Thermal correlation of the spin-½ anisotropic XY ferromagnet in a field on the chain with second neighbours at T = 12

The infinite chain with second neighbours has a site at each integer. Sites that differ by 1 share a bond of type 1, and those that differ by 2 share a bond of type 2. Each site has Pauli matrices X, Y, Z, and H is the sum of −2 XᵢXⱼ − YᵢYⱼ over bonds of type 1, −4 XᵢXⱼ − 2 YᵢYⱼ over bonds of type 2 and −2 Zᵢ over sites. Bound ⟨X₁X₂⟩, where spin 1 is on the site at 0 and spin 2 is on the site at 2, in any equilibrium state at temperature T = 12 that has all of H's symmetries.

Bounds are rounded outwards (lower ones down, upper ones up), unless marked "about". Gaps come from the printed numbers.

In equilibrium no local operator a can lower the free energy, which gives the energy–entropy balance ⟨a†[H,a]⟩/T ≥ ⟨a†a⟩ ln(⟨a†a⟩/⟨aa†⟩). The right side is convex, and so at least its tangent (1 + t)⟨a†a⟩ − c⟨aa†⟩ whenever c ≥ eᵗ.

Let spins 3, 4, 5, 6 and 7 be those at positions 1, −1, −2, 3 and 4. Then [H, X₁] = 2iZ₁Y₃ + 2iZ₁Y₄ + 4iZ₁Y₂ + 4iZ₁Y₅ − 4iY₁ and [H, Z₁] = 4iY₁X₃ + 4iY₁X₄ − 2iX₁Y₃ − 2iX₁Y₄ + 8iY₁X₂ + 8iY₁X₅ − 4iX₁Y₂ − 4iX₁Y₅, and so on. Symmetry, with complex conjugation, reduces the averages needed below to m₁ = ⟨X₁X₂⟩, m₂ = ⟨Z₁⟩, m₃ = ⟨X₁X₃⟩, m₄ = ⟨Y₁Y₂⟩, m₅ = ⟨Y₁Y₃⟩, m₆ = ⟨Z₁Z₂⟩, m₇ = ⟨Y₂Y₄⟩, m₈ = ⟨Y₂Y₅⟩, m₉ = ⟨X₂X₄⟩ and m₁₀ = ⟨X₂X₅⟩. Each inequality is scaled to whole numbers.

For a lower bound:
a = −iY₂ has ⟨a†a⟩ = 1, ⟨aa†⟩ = 1 and ⟨a†[H,a]⟩ = 16m₁ + 4m₂ + 8m₃, and with t = 0, c = 1 gives 4m₁ + m₂ + 2m₃ ≥ 0.
a = X₂ − iY₂ has ⟨a†a⟩ = 2 + 2m₂, ⟨aa†⟩ = 2 − 2m₂ and ⟨a†[H,a]⟩ = 8 + 16m₁ + 8m₂ + 8m₃ + 8m₄ + 4m₅, and with t = 1/2, c = 5/3 gives 3 + 4m₁ − 17m₂ + 2m₃ + 2m₄ + m₅ ≥ 0.
The positive operator (1 − X₂X₃)(1 − X₁X₃) gives 1 + m₁ − 2m₃ ≥ 0.
Added with weights 17, 1, 18, these make 21 + 90m₁ + 2m₄ + m₅ ≥ 0. As no m exceeds 1 in size, m₁ ≥ −4/15, about −0.267.

For an upper bound:
a = −iY₂ − X₁Z₂ − iY₁ − Z₁X₂ has ⟨a†a⟩ = 4 + 4m₁ + 4m₄ − 4m₆, ⟨aa†⟩ = 4 − 4m₁ + 4m₄ + 4m₆ and ⟨a†[H,a]⟩ = 32 + 64m₁ + 48m₃ + 48m₄ + 24m₅ − 32m₆ + 8m₇ + 16m₈ + 16m₉ + 32m₁₀, and with t = 2, c = 15/2 gives 31 − 55m₁ + 6m₃ + 33m₄ + 3m₅ + 59m₆ + m₇ + 2m₈ + 2m₉ + 4m₁₀ ≥ 0.
a = −iY₂ − X₁Z₂ + iY₁ + Z₁X₂ has ⟨a†a⟩ = 4 + 4m₁ − 4m₄ + 4m₆, ⟨aa†⟩ = 4 − 4m₁ − 4m₄ − 4m₆ and ⟨a†[H,a]⟩ = 32 + 64m₁ + 32m₂ + 48m₃ − 16m₄ + 8m₅ + 32m₆ − 8m₇ − 16m₈ + 16m₉ + 32m₁₀, and with t = 2, c = 15/2 gives 31 − 55m₁ + 4m₂ + 6m₃ − 29m₄ + m₅ − 59m₆ − m₇ − 2m₈ + 2m₉ + 4m₁₀ ≥ 0.
Added with weights 1, 1, these make 62 − 110m₁ + 4m₂ + 12m₃ + 4m₄ + 4m₅ + 4m₉ + 8m₁₀ ≥ 0. As no m exceeds 1 in size, m₁ ≤ 49/55, about 0.891.

Imposing this for every a on k connected sites, at 12 equally spaced t up to ±1.375, with stationarity and positive density matrices on k + 1 sites, is a semidefinite program. Gaps are relative to a 14-site cluster's uncertified 0.35.
k | shapes of k sites | unknown averages | m₁ ≥ | m₁ ≤ | gap | time
1 | 1 | 7 | −0.538 | 1.000 | 439% | 0.2 s
2 | 2 | 30 | 0.019 | 0.789 | 220% | 0.2 s
3 | 3 | 166 | 0.146 | 0.654 | 145% | 5 s

At k = 3, the range is [−0.949, 0.970] without the balance inequalities, [0.123, 0.963] with only the negative t, [0.131, 0.655] with only the positive t, and [0.141, 0.738] with four t up to ±1.125. Leaving out stationarity gives [0.140, 0.658]. At other temperatures, with the t spaced to suit, it is [0.073, 0.099] at T = 48, [0.120, 0.249] at T = 24, [0.116, 0.952] at T = 6 and [0.080, 0.967] at T = 3.